Raising a lower bound one three-body moment at a time: two C–C π bonds of para-xylylene

para-xylylene (C₈H₈, SMILES C=C1C=CC(=C)C=C1, with its heavy atoms numbered from the left). Bond lengths in Å: C1–C2 1.35; C7–C8 1.34. We keep 4 electrons in 4 localized RHF/6-31G orbitals, and freeze the other 52. Filled in the mean field: 1 = π(C7–C8), 2 = π(C1–C2). Empty: 3 = π*(C7–C8), 4 = π*(C1–C2).

Let a_p and b_p remove an up and a down electron from orbital p, and E_pq = a_p†a_q + b_p†b_q. Then H = Σ h_pq E_pq + ½ Σ (pq|rs) (E_pq E_rs − δ_qr E_ps) is defined by these rounded integrals, with h_pq = h_qp and (pq|rs) = (qp|rs) = (rs|pq). Any others are set to zero. That can drop small repulsion integrals, apart from their mean field, which we add to h. With that and the rounding, this H is only a model of the active space. Energies are in millihartree.
h11 = −1254, h22 = −1234, h33 = −925, h44 = −919, h12 = −78, h13 = 75, h14 = 12, h23 = 11, h24 = 80, h34 = −36
(11|11) = 435, (11|22) = 216, (11|33) = 449, (11|44) = 228, (22|22) = 427, (22|33) = 223, (22|44) = 443, (33|33) = 486, (33|44) = 235, (44|44) = 484
(12|12) = 8, (13|13) = 130, (14|14) = 13, (23|23) = 13, (24|24) = 128, (34|34) = 10
(11|12) = 6, (11|14) = 35, (11|23) = −35, (11|24) = −40, (11|34) = −13, (22|12) = 12, (22|13) = −37, (22|14) = −34, (22|23) = 37, (22|24) = −2, (22|34) = −8, (33|12) = 6, (33|14) = 38, (33|23) = −39, (33|24) = −40, (33|34) = −14, (44|12) = 15, (44|13) = −41, (44|14) = −37, (44|23) = 39, (44|24) = −17, (44|34) = −13
(12|13) = −23, (12|14) = −2, (12|24) = −20, (12|34) = −7, (13|14) = 4, (13|23) = −5, (13|24) = 4, (13|34) = 25, (14|23) = −11, (23|24) = 6, (24|34) = 25

E₀ is the lowest energy of this finite-basis H for N↑ = 2 up and N↓ = 2 down electrons. Write u_p = a_p†a_p and d_p = b_p†b_p for the occupations. ⟨H⟩ is linear in the moments, the expectation values of normal-ordered products, which make up the reduced density matrices (RDMs). As H is real, we can take the state to be real, so that a product and its adjoint have the same moment. We also average every state over exchanging up and down, so that ⟨d1⟩ = ⟨u1⟩ and so on. Minimizing ⟨H⟩ over all values of the moments that meet a chosen set of necessary conditions is a semidefinite program, and gives a lower bound (the variational 2-RDM method, or bootstrap).

The N-representability conditions that we impose are:
- Sum rules: ⟨(N↑ − 2)X⟩ = ⟨(N↓ − 2)X⟩ = 0, where X is 1, a_p†a_q or b_p†b_q.
- Products of occupations have the moments of some probability distribution over determinants. Any other moment has the box bounds ±0.5.
- The square O†O has ⟨O†O⟩ ≥ 0 for every real combination O of the operators in a chosen basis, so that their moment matrix ⟨A†B⟩ is positive semidefinite. It has a block for each way of changing N↑ and N↓, up to exchanging them: a†a (with b†b and 1), a†b, aa, ba, a†a†, a†b†, a and a†. Complete blocks give the P (pair), Q (hole pair) and G (particle–hole) conditions.

This H is small enough to diagonalize, so we do that first. To make a trial state, we take the main kets of the exact lowest state, and optimize and round their amplitudes. This trial state, which we don't normalize, gives an upper bound. In its kets, pq creates the singlet pair a_p†b_q† + a_q†b_p†, and pp creates a_p†b_p†.
ψ = 100|11 22⟩ − 18|11 44⟩ − 18|22 33⟩ − 3|11 34⟩ + 3|14 23⟩ + 3|33 44⟩ − 2|12 33⟩ − 2|22 34⟩ − |11 33⟩ − |12 44⟩ + |13 24⟩
Its energy is U ≈ −3314.342, and its correlation energy, counted from its first ket, is 48. The orbitals hold 1.93, 1.93, 0.07 and 0.07 electrons. By the gap we mean U minus the lower bound, and by a gain or loss a rise or fall of the lower bound.

Let T be a product that moves one or two electrons, and let Π project on a pattern of occupations of some spin orbitals that T leaves alone, its spectators. The Cauchy–Schwarz inequality gives |⟨ΠT⟩| ≤ √(⟨ΠT†T⟩⟨ΠTT†⟩), which is the condition from a 2×2 moment matrix. For T = a1†a2, say, T†T = u2(1 − u1) and TT† = u1(1 − u2). So the right side has the probabilities of the determinants that ΠT acts on and leads to, and our distribution gives both. With one spectator for a T that moves two electrons, or two for a T that moves one, the left sides for all the patterns share a single new three-body moment z: the average of T times the spectators' occupations. Each confines z to an interval, and if the intervals don't meet, the minimizer is ruled out.

We start with these operators in the basis:
Complete blocks: a†a, a†b
The bound is then −3319.65.

At each step we add one three-body moment with its inequalities. A candidate's conflict is the highest lower end of its intervals minus the lowest upper end, which is never positive in a true state. We work it out for every new moment whose patterns can all occur. Where it is positive, we shortlist the moments with the largest conflicts, the best by a cheap score that uses ψ, and a few at random. We try each candidate by solving again, and keep the best. Those that we show or work through are picked afterwards: the winner, and a random sample of the others. Choices are made before rounding, and ties or very near ties are broken arbitrarily. Gains, losses and computed bounds follow from the rounded gaps, so a very small gain or loss shows as zero. Moments, matrix entries, weights and other diagnostics are each rounded from unrounded values, so they can disagree in the last digits, or show as zero when small. Numbers are computed in floating point unless they are called proved. Proved bounds are rounded outwards, and the windows between them come from the printed numbers, as do percentages. By the minimizer we mean the optimal moments, taken near their analytic centre if they aren't unique.

Step 1. The gap is 5.31. We try 15 candidates, and show 10.
The off-diagonal moments that lower the minimizer's energy most, relative to ψ, are ⟨a1†b1†b4a4⟩ = −0.14 (0.00 in ψ; coefficient 26 in ⟨H⟩, counting every term with this moment), ⟨a2†b2†b3a3⟩ = −0.14 (−0.01 in ψ; coefficient 26 in ⟨H⟩), ⟨a1†b1†b3a3⟩ = −0.182 (−0.173 in ψ; coefficient 260 in ⟨H⟩) and ⟨d2a2†a3⟩ = −0.016 (0.000 in ψ; coefficient 148 in ⟨H⟩).
The minimizer's likeliest determinants, leaving out mirror images, have these probabilities (and in ψ): u1u2d1d2 0.95 (0.93), u3u4d3d4 0.023 (0.0008), u2u3d2d3 0.012 (0.030), u1u4d1d4 0.011 (0.030), u1u3d1d4 0.0006 (0.0008), u1u3d2d4 0.0003 (0.0008), u2u3d2d4 0.0002 (0.0004).
(a) Take T = a1†b1†b4a4 and z = ⟨u2T⟩. The minimizer has ⟨T⟩ = −0.144 (0.00 in ψ; coefficient 26 in ⟨H⟩).
For u2 = 1, |z| ≤ √(0.00014 × 0.95) = 0.012.
For u2 = 0, |⟨T⟩ − z| ≤ √(0.023 × 0.00017) = 0.002, so −0.146 ≤ z ≤ −0.142.
The conflict is 0.130, and adding z gains 1.35.
(b) Take T = a2†b2†b4a4 and z = ⟨u1T⟩. The minimizer has ⟨T⟩ = −0.181 (−0.173 in ψ; coefficient 256 in ⟨H⟩).
For u1 = 1, |z| ≤ √(0.0107 × 0.952) = 0.101.
For u1 = 0, |⟨T⟩ − z| ≤ √(0.023 × 0.0115) = 0.016, so −0.197 ≤ z ≤ −0.165.
The conflict is 0.064, and adding z gains 1.72.
Other candidates:
T | spectators | conflict | gain
a1†a2†a4a3 | d1 | 0.0049 | 0.00
a1†b1†b3a3 | u2 | 0.062 | 1.67
a1†b1†b3a3 | u4 | 0.062 | 1.67
a1†b1†b4a4 | u3 | 0.13 | 1.35
a1†b2†b4a3 | d1 | 0.0084 | 0.00
a2†b2†b3a3 | u1 | 0.13 | 1.31
a2†b2†b4a4 | u3 | 0.064 | 1.72
a1†b4†b3a2 | u4 | 0.0030 | 0.05
We keep T = a2†b2†b4a4 with spectator u1.

Step 2. The gap is 3.59. We try 14 candidates, and show 9.
(a) Take T = a1†a2 and z = ⟨u4d4T⟩. The minimizer has ⟨T⟩ = 0.0094 (0.0071 in ψ; coefficient −312 in ⟨H⟩), ⟨u4T⟩ = 0.0043 (0.0027 in ψ; coefficient 60 in ⟨H⟩) and ⟨d4T⟩ = 0.0045 (0.0025 in ψ; coefficient 60 in ⟨H⟩).
For u4 = 1 and d4 = 1, |z| ≤ √(0 × 0.031) = 0.0000.
For u4 = 1 and d4 = 0, |⟨u4T⟩ − z| ≤ √(0.0025 × 0) = 0.0000, so 0.0043 ≤ z ≤ 0.0043.
For u4 = 0 and d4 = 1, |⟨d4T⟩ − z| ≤ √(0.0021 × 0.00072) = 0.0012, so 0.0033 ≤ z ≤ 0.0057.
For u4 = 0 and d4 = 0, |⟨T⟩ − ⟨u4T⟩ − ⟨d4T⟩ + z| ≤ √(0.0282 × 0.00103) = 0.0054, so −0.0060 ≤ z ≤ 0.0048.
The conflict is 0.0043, and adding z gains 0.07.
(b) Take T = a2†b4†b3a3 and z = ⟨u1T⟩. The minimizer has ⟨T⟩ = 0.0038 (0.000 in ψ; coefficient 0 in ⟨H⟩).
For u1 = 1, |z| ≤ √(0.00065 × 0.0000000006) = 0.0000.
For u1 = 0, |⟨T⟩ − z| ≤ √(0.00035 × 0) = 0.0000, so 0.0038 ≤ z ≤ 0.0038.
The conflict is 0.0038, and adding z gains 0.09.
Other candidates:
T | spectators | conflict | gain
a1†a2 | u3, d4 | 0.0043 | 0.07
a3†a4 | u2, d3 | 0.0014 | 0.01
a3†a4 | d1, d4 | 0.0063 | 0.25
a3†a4 | d2, d3 | 0.0071 | 0.25
a1†b1†b3a3 | u2 | 0.0083 | 0.31
a1†b1†b3a3 | u4 | 0.0083 | 0.31
a1†b1†b4a4 | u2 | 0.066 | 0.64
We keep T = a1†b1†b4a4 with spectator u2.

Step 3. The gap is 2.947. We try 15 candidates, and show 8.
Off the diagonal, the energy is lowered most by ⟨a1†b1†b3a3⟩ = −0.180 (−0.173 in ψ; coefficient 260 in ⟨H⟩), ⟨a2†a4⟩ = −0.005 (0.000 in ψ; coefficient 320 in ⟨H⟩), ⟨a2†b2†b4a4⟩ = −0.179 (−0.173 in ψ; coefficient 256 in ⟨H⟩) and ⟨a2†b2†b3a3⟩ = −0.05 (−0.01 in ψ; coefficient 26 in ⟨H⟩).
(a) Take T = a2†b2†b3a3 and z = ⟨u1T⟩. The minimizer has ⟨T⟩ = −0.053 (−0.01 in ψ; coefficient 26 in ⟨H⟩).
For u1 = 1, |z| ≤ √(0 × 0.93) = 0.000.
For u1 = 0, |⟨T⟩ − z| ≤ √(0.0044 × 0.00088) = 0.002, so −0.055 ≤ z ≤ −0.051.
The conflict is 0.051, and adding z gains 0.295.
(b) Take T = a2†b2†b4a3 and z = ⟨u4T⟩. The minimizer has ⟨T⟩ = −0.022 (−0.027 in ψ; coefficient 24 in ⟨H⟩).
For u4 = 1, |z| ≤ √(0.0044 × 0.00014) = 0.001.
For u4 = 0, |⟨T⟩ − z| ≤ √(0 × 0.93) = 0.000, so −0.022 ≤ z ≤ −0.022.
The conflict is 0.021, and adding z gains 0.075.
Other candidates:
T | spectators | conflict | gain
a1†a2†a4a3 | d3 | 0.022 | 0.020
a1†b2†b3a3 | d1 | 0.017 | 0.027
a1†b2†b3a3 | d4 | 0.017 | 0.027
a2†b2†b3a3 | u4 | 0.051 | 0.295
a2†b2†b4a3 | d1 | 0.021 | 0.010
a1†b3†b2a4 | d1 | 0.0020 | 0.155
We keep T = a2†b2†b3a3 with spectator u1.

Step 4. The gap is 2.652. We try 15 candidates, and show 6.
The minimizer's likeliest determinants, leaving out mirror images, have these probabilities (and in ψ): u1u2d1d2 0.93 (0.93), u1u4d1d4 0.030 (0.030), u2u3d2d3 0.030 (0.030), u3u4d3d4 0.0040 (0.0008), u1u3d2d4 0.0013 (0.0008), u1u3d1d3 0.0009 (0.0001), u1u4d2d3 0.0007 (0.0001).
(a) Take T = a1†b2†b3a3 and z = ⟨u2T⟩. The minimizer has ⟨T⟩ = 0.0193 (0.0184 in ψ; coefficient −20 in ⟨H⟩).
For u2 = 1, |z| ≤ √(0.000106 × 0.930) = 0.0099.
For u2 = 0, |⟨T⟩ − z| ≤ √(0.0041 × 0) = 0.0000, so 0.0193 ≤ z ≤ 0.0193.
The conflict is 0.0094, and adding z gains 0.010.
(b) Take T = a2†b2†b4a3 and z = ⟨u1T⟩. The minimizer has ⟨T⟩ = −0.0254 (−0.0274 in ψ; coefficient 24 in ⟨H⟩).
For u1 = 1, |z| ≤ √(0.000100 × 0.930) = 0.0096.
For u1 = 0, |⟨T⟩ − z| ≤ √(0.0040 × 0.0000029) = 0.0001, so −0.0255 ≤ z ≤ −0.0253.
The conflict is 0.0157, and adding z gains 0.045.
Other candidates:
T | spectators | conflict | gain
a1†a4 | u2, d3 | 0.00032 | 0.001
a2†a4 | d3, d4 | 0.0050 | 0.003
a1†b2†b3a3 | d4 | 0.010 | 0.016
a2†b2†b4a3 | u4 | 0.016 | 0.045
We keep T = a2†b2†b4a3 with spectator u1.

Step 5. The gap is 2.607. We try 17 candidates, and show 11.
Off the diagonal, the energy is lowered most by ⟨a1†b1†b3a3⟩ = −0.179 (−0.173 in ψ; coefficient 260 in ⟨H⟩), ⟨a2†a4⟩ = −0.005 (0.000 in ψ; coefficient 320 in ⟨H⟩), ⟨a2†b2†b4a4⟩ = −0.178 (−0.173 in ψ; coefficient 256 in ⟨H⟩) and ⟨a1†a2⟩ = 0.011 (0.007 in ψ; coefficient −312 in ⟨H⟩).
(a) Take T = a1†b2†b3a4 and z = ⟨u3T⟩. The minimizer has ⟨T⟩ = 0.03950 (0.029 in ψ; coefficient −44 in ⟨H⟩).
For u3 = 1, |z| ≤ √(0.00403 × 0.001023) = 0.00203.
For u3 = 0, |⟨T⟩ − z| ≤ √(0.001411 × 0.9295) = 0.03621, so 0.00329 ≤ z ≤ 0.07571.
The conflict is 0.00126, and adding z gains 0.000.
(b) Take T = a2†b2†b4a3 and z = ⟨d1T⟩. The minimizer has ⟨T⟩ = −0.024 (−0.027 in ψ; coefficient 24 in ⟨H⟩).
For d1 = 1, |z| ≤ √(0 × 0.93) = 0.000.
For d1 = 0, |⟨T⟩ − z| ≤ √(0.0040 × 0.00020) = 0.001, so −0.025 ≤ z ≤ −0.023.
The conflict is 0.023, and adding z gains 0.030.
Other candidates:
T | spectators | conflict | gain
a2†a4 | d3, d4 | 0.0055 | 0.003
a1†a2†a4a3 | d2 | 0.0034 | 0.002
a1†a2†a4a3 | d3 | 0.0038 | 0.004
a1†b1†b4a3 | u4 | 0.0046 | 0.001
a1†b2†b3a3 | u4 | 0.014 | 0.012
a2†b2†b4a3 | d3 | 0.023 | 0.030
a1†b4†b2a3 | u2 | 0.0087 | 0.200
a1†b4†b2a3 | d1 | 0.0095 | 0.188
a1†b4†b2a3 | d3 | 0.0095 | 0.188
We keep T = a1†b4†b2a3 with spectator u2.

Step 6. The gap is 2.407. We try 15 candidates, and show 9.
(a) Take T = a3†a4 and z = ⟨u1d1T⟩. The minimizer has ⟨T⟩ = 0.0119 (0.0098 in ψ; coefficient −144 in ⟨H⟩), ⟨u1T⟩ = 0.0066 (0.0058 in ψ; coefficient −68 in ⟨H⟩) and ⟨d1T⟩ = 0.0071 (0.0060 in ψ; coefficient −52 in ⟨H⟩).
For u1 = 1 and d1 = 1, |z| ≤ √(0.0304 × 0.00050) = 0.0039.
For u1 = 1 and d1 = 0, |⟨u1T⟩ − z| ≤ √(0.00060 × 0.0017) = 0.0010, so 0.0056 ≤ z ≤ 0.0076.
For u1 = 0 and d1 = 1, |⟨d1T⟩ − z| ≤ √(0.0012 × 0.00060) = 0.0008, so 0.0063 ≤ z ≤ 0.0079.
For u1 = 0 and d1 = 0, |⟨T⟩ − ⟨u1T⟩ − ⟨d1T⟩ + z| ≤ √(0.00102 × 0.0303) = 0.0056, so −0.0038 ≤ z ≤ 0.0074.
The conflict is 0.0024, and adding z gains 0.037.
(b) Take T = a1†b2†b4a4 and z = ⟨u3T⟩. The minimizer has ⟨T⟩ = 0.0130 (0.009 in ψ; coefficient 0 in ⟨H⟩).
For u3 = 1, |z| ≤ √(0.0029 × 0) = 0.0000.
For u3 = 0, |⟨T⟩ − z| ≤ √(0 × 0.93) = 0.0000, so 0.0130 ≤ z ≤ 0.0130.
The conflict is 0.0130, and adding z gains 0.010.
Other candidates:
T | spectators | conflict | gain
a1†a2 | u3, d4 | 0.0018 | 0.039
a3†a4 | u2, d1 | 0.0024 | 0.037
a1†b1†b3a3 | u2 | 0.0015 | 0.014
a1†b2†b1a3 | d3 | 0.00031 | 0.001
a1†b2†b4a2 | u3 | 0.0010 | 0.018
a1†b2†b4a4 | u2 | 0.013 | 0.010
a1†b2†b4a4 | d1 | 0.013 | 0.001
We keep T = a1†a2 with spectators u3 and d4.

Step 7. The gap is 2.368. We try 15 candidates, and show 9.
Off the diagonal, the energy is lowered most by ⟨a2†a4⟩ = −0.006 (0.000 in ψ; coefficient 320 in ⟨H⟩), ⟨a1†b1†b3a3⟩ = −0.179 (−0.173 in ψ; coefficient 260 in ⟨H⟩), ⟨a2†b2†b4a4⟩ = −0.177 (−0.173 in ψ; coefficient 256 in ⟨H⟩) and ⟨a1†a2⟩ = 0.011 (0.007 in ψ; coefficient −312 in ⟨H⟩).
The minimizer's likeliest determinants, leaving out mirror images, have these probabilities (and in ψ): u1u2d1d2 0.93 (0.93), u1u4d1d4 0.030 (0.030), u2u3d2d3 0.030 (0.030), u3u4d3d4 0.0031 (0.0008), u1u3d2d4 0.0012 (0.0008), u1u3d1d3 0.0008 (0.0001), u1u4d2d3 0.0006 (0.0001).
(a) Take T = a1†b1†b4a2 and z = ⟨d2T⟩. The minimizer has ⟨T⟩ = 0.0045 (0.000 in ψ; coefficient −8 in ⟨H⟩).
For d2 = 1, |z| ≤ √(0.00067 × 0.000039) = 0.0002.
For d2 = 0, |⟨T⟩ − z| ≤ √(0.00032 × 0.0010) = 0.0006, so 0.0039 ≤ z ≤ 0.0051.
The conflict is 0.0037, and adding z gains 0.039.
(b) Take T = a1†b2†b4a4 and z = ⟨u2T⟩. The minimizer has ⟨T⟩ = 0.0143 (0.009 in ψ; coefficient 0 in ⟨H⟩).
For u2 = 1, |z| ≤ √(0 × 0.93) = 0.0000.
For u2 = 0, |⟨T⟩ − z| ≤ √(0.0031 × 0) = 0.0000, so 0.0143 ≤ z ≤ 0.0143.
The conflict is 0.0143, and adding z gains 0.008.
Other candidates:
T | spectators | conflict | gain
a1†b1†b3a3 | u2 | 0.00091 | 0.007
a1†b1†b4a2 | d3 | 0.0038 | 0.039
a1†b1†b4a3 | d3 | 0.0081 | 0.005
a1†b2†b4a4 | u3 | 0.014 | 0.008
a1†b2†b4a4 | d1 | 0.014 | 0.002
a2†b2†b4a3 | d3 | 0.012 | 0.004
a1†b4†b3a2 | d2 | 0.0017 | 0.033
We keep T = a1†b1†b4a2 with spectator d2.

With 7 three-body moments, the bound is −3316.671 and the gap is 2.329. We stop here, because our limited search finds no candidate that gains much, though a wider one might. This is what each of the earlier moments is now worth:
T | spectators | gain when added | loss if removed now
a2†b2†b4a4 | u1 | 1.72 | 0.309
a1†b1†b4a4 | u2 | 0.64 | 0.592
a2†b2†b3a3 | u1 | 0.295 | 0.368
a2†b2†b4a3 | u1 | 0.045 | 0.101
a1†b4†b2a3 | u2 | 0.200 | 0.218
a1†a2 | u3, d4 | 0.039 | 0.046
Adding all the 233 other such moments whose patterns can all occur would leave a gap of 1.662.
For comparison, complete P, Q and G conditions with our distribution over determinants but none of these inequalities would leave a gap of 1.720. Adding the T1 and T2 conditions as well, ⟨O†O + OO†⟩ ≥ 0 for every cubic O, would leave 0.419.

The sum-of-squares certificate for the conditions that we chose, rounded to rational numbers and verified in exact arithmetic, proves E₀ ≥ −3316.672.

With the trial state, we have proved −3316.672 ≤ E₀ ≤ −3314.342, a window of 2.330, or 4.9% of ψ's correlation energy. Our earlier diagonalization gave E₀ ≈ −3314.761, so the lower bound is off by 1.911 and the upper by 0.419.